Casimir bounds for Ni₅ as an edge-capped cubane

All 5 sites are Ni²⁺ (s = 1). H = Σ J Sᵢ·Sⱼ over 8 bonds (model values, cm⁻¹):
J = 10 on 1–5, 2–5
J = 8 on 1–2, 3–4
J = −4 on 1–3, 1–4, 2–3, 2–4
Bound E₀, the lowest of its 243 energies, by splitting H into solvable pieces.

Bounds are rounded outwards (lower ones down, upper ones up). Gaps come from the printed bounds.

If H is a sum of pieces, E₀ is at least the sum of their lowest eigenvalues. S(A) sums the spins on the sites A, so S(A)² = Σ s(s+1) + 2Σ Sᵢ·Sⱼ. Two such spins of sizes a and b, coupled to c (written a ⊗ b → c), have S(A)·S(B) = [c(c+1) − a(a+1) − b(b+1)]/2. Images are under the 4 symmetries generated by (3 4) and (1 2).

Minimizing each bond, E₀ ≥ −2×8×1×(1 + 1) − 4×4×1×1 − 2×10×1×(1 + 1) = −88. That would need S₁·S(2,5) = −2×2 = −4, below its minimum −3.

A star is a site with some of its neighbours. A linear program shares the couplings among stars:
  4 S₁·S(2,5) ≥ −4×1×(2 + 1) = −12; likewise S₂·S(1,5)
  6 S₅·S(1,2) ≥ −6×1×(2 + 1) = −18
  −4 S₁·S₃ ≥ −4×1×1 = −4; likewise S₁·S₄, S₂·S₃ and S₂·S₄
  8 S₃·S₄ ≥ −8×1×(1 + 1) = −16
Pairs in several pieces get their full J: 2×4 = 8 on 1–2; 6 + 4 = 10 on 1–5 (and pairs equivalent by symmetry). So E₀ ≥ −2×12 − 18 − 4×4 − 16 = −74. No weights do better: ⟨Sᵢ·Sⱼ⟩ = −1.5 on 1–2, 1–5, 2–5; 1 on 1–3, 1–4, 2–3, 2–4; −2 on 3–4 obeys all such inequalities at this energy. But it makes S(1,2,5)² = 6 + 2×(−3×1.5) = −3, below its minimum 0.

Adding triangles and tetrahedra:
  4 S(1,2,5)² ≥ 0
  2 S₅·S(1,2) ≥ −2×1×(2 + 1) = −6
  −4 S₁·S₃ ≥ −4×1×1 = −4; likewise S₁·S₄, S₂·S₃ and S₂·S₄
  8 S₃·S₄ ≥ −8×1×(1 + 1) = −16
Pairs in several pieces get their full J: 8 + 2 = 10 on 1–5 (and pairs equivalent by symmetry). Subtract the squares' s(s+1) terms, 12×2 = 24. So E₀ ≥ −6 − 4×4 − 16 − 24 = −62. Bicliques such as S(1,2)·S(3,4,5) gain nothing.

S(A)², S(B)² and S(A)·S(B) commute, so mixed pieces are solvable too, bonded or not:
  −4 S₁·S(3,4) + 2 S(3,4)² is least at 1 ⊗ 1 → 2: −4×1 + 2×2 = 0 [2 images]
  10 S₅·S(1,2) + 4 S(1,2)² is least at 1 ⊗ 1 → 0: 10×(−2) + 4×2 = −12
Pairs in several pieces get their full J: 2×4 = 8 on 3–4 (and pairs equivalent by symmetry). Subtract the squares' s(s+1) terms, 16×2 = 32. So E₀ ≥ −12 − 32 = −44.

Any state's mean energy bounds E₀ from above. A collinear state with 5 down frustrates 1–2, 3–4 and gives −2×10 − 4×4 + 2×8 = −20. In a coupled state Sᵢ acts as gᵢS(A) (projection theorem), with g = 1 at first. Joining A to B adds the energy K times the product S(A)·S(B), where K = Σ J gᵢgⱼ over the bonds between them:
  S₁ with S₂, 1 ⊗ 1 → 1: product (2 − 2 − 2)/2 = −1, K = 8, energy −8; g scales by 1/2 and 1/2.
  S(1,2) with S₅, 1 ⊗ 1 → 0: product (0 − 2 − 2)/2 = −2, K = 2×10×(1/2) = 10, energy −20.
  S₃ with S₄, 1 ⊗ 1 → 0: product (0 − 2 − 2)/2 = −2, K = 8, energy −16.
So E₀ ≤ −8 − 20 − 16 = −44, with S = 0.

method | certified E₀ | relative gap to −44.000
8 bonds | ≥ −88.000 | 100%
+ 31 stars | ≥ −74.000 | 68%
+ 6 triangles and tetrahedra | ≥ −62.000 | 41%
+ 6 bicliques | ≥ −62.000 | 41%
3 pieces as above | ≥ −44.000 | 0
SDP, ⟨O†O⟩ ≥ 0 for O linear in the spins (5 moments, <0.1 s) | ≥ −48.667 | 11%
SDP, O quadratic (27 moments, <0.1 s) | ≥ −44.0001 | <0.001%
collinear | ≤ −20.000 | 55%
coupled | ≤ −44.000 | 0

The bounds meet: E₀ = −44 cm⁻¹ exactly, and the coupled state minimizes every piece of the last split at once.